Dicke model of 4 qubits

N = 4 qubits with Pauli matrices X, Y, Z couple to an untruncated mode through q = a + a† and y = ΣXᵢ/√N. In units of a's quantum,
H = a†a + 0.5ΣZᵢ + qy.
Enclose the ground energy E over all spin sectors, and ⟨q²⟩.

Bounds are rounded outwards (lower ones down, upper ones up), and product states' energies are rounded up. Gaps come from the printed numbers.

With |A|² = A†A, a†a = |a − a†|²/4 + q²/4 − 1/2, so the commuting coordinates x = (q, y) have the potential xᵀKx/4, with K = [1, 2; 2, 0]. The qubits' splitting is Δ = 1. If their total spin were an oscillator (Holstein–Primakoff), the squared frequencies would be the eigenvalues of diag(1, 1)(K + diag(0, 1)), so z² − 2z − 3 = 0 and z ≈ −1.00, 3.00. A negative root means that ⟨X⟩ = 0 is unstable at large N, so there is no estimate. A product state with ⟨X⟩ = 0.968, and each mode in its best Gaussian state, gives E ≤ −4.2499. Ritz's method on 405 permutation-symmetric states about ⟨X⟩ = 0 gives E ≤ −4.2648, a gain of C ≈ 0.0149.

From below, subtract |A|²/4 for one operator A on each mode and each qubit, as if the ground state were a Gaussian in x.
For a: A = (a − a†) + 0.92q + 1.83y. Its commutator leaves (0.92 − 1)/2 = −0.04.
For a qubit: A = −icY + 2.01(X − y/√4) + (0.37q + 0.79y)/√4. Its own X has the weight 2.01 + (0.79 − 2.01)/4 = 1.705, so c = 1/1.705 ≈ 0.58651 makes the commutator supply 0.5Z. In the sum over the group, Σ(X − y/√N)² = N − y² and its cross terms cancel, so the group costs 4(c² + 2.01²)/4 ≤ 4.3841.
Let W's rows be the linear forms in x that end each A. What is left of K is
K + diag(0, 2.01²) − WᵀW = [0.0167, 0.0241; 0.0241, 0.0671].
That is positive semidefinite, with the nonzero pivots 0.017, 0.032, so E ≥ −0.04 − 4.3841 = −4.4241.

With more digits, and with parts of W left out:
restriction | lower bound | gap/C | time
no x in the mode's A (adiabatic) | −4.751 | 33 | 10 ms
W diagonal | −4.922 | 44 | 10 ms
no q in the qubits' A | −4.439 | 12 | 10 ms
no y in the mode's A | −4.734 | 31 | 10 ms
no restriction | −4.3852 | 8.1 | 10 ms

Re-optimized squares give H + 0.05q² ≥ −3.7425 and H − 0.05q² ≥ −5.3649. Subtracting E ≤ −4.2648 and dividing shows 10.446 ≤ ⟨q²⟩ ≤ 22.002 in the ground state, where a's vacuum has 1.

With one thing changed, and C taken afresh in each row:
change | product state's ⟨X⟩ | its energy | oscillator estimate | E | gap/C
mode–qubit couplings × 0.25 | 0 | −2.00000 | −2.03407 | [−2.03358, −2.03339] | 0.0057
× 0.5 | 0 | −2.000 | −2.293 | [−2.185, −2.173] | 0.069
× 0.75 | 0.896 | −2.694 | unstable | [−2.887, −2.758] | 2.0
× 1.5 | 0.994 | −9.1110 | unstable | [−9.1834, −9.1141] | 22
× 2 | 0.998 | −16.06249 | unstable | [−16.10626, −16.06346] | 44
each N × 4 | 0.968 | −16.999 | unstable | [−17.117, −17.013] | 7.4
each N × 20 | 0.968 | −84.999 | unstable | [−85.111, −85.012] | 7.6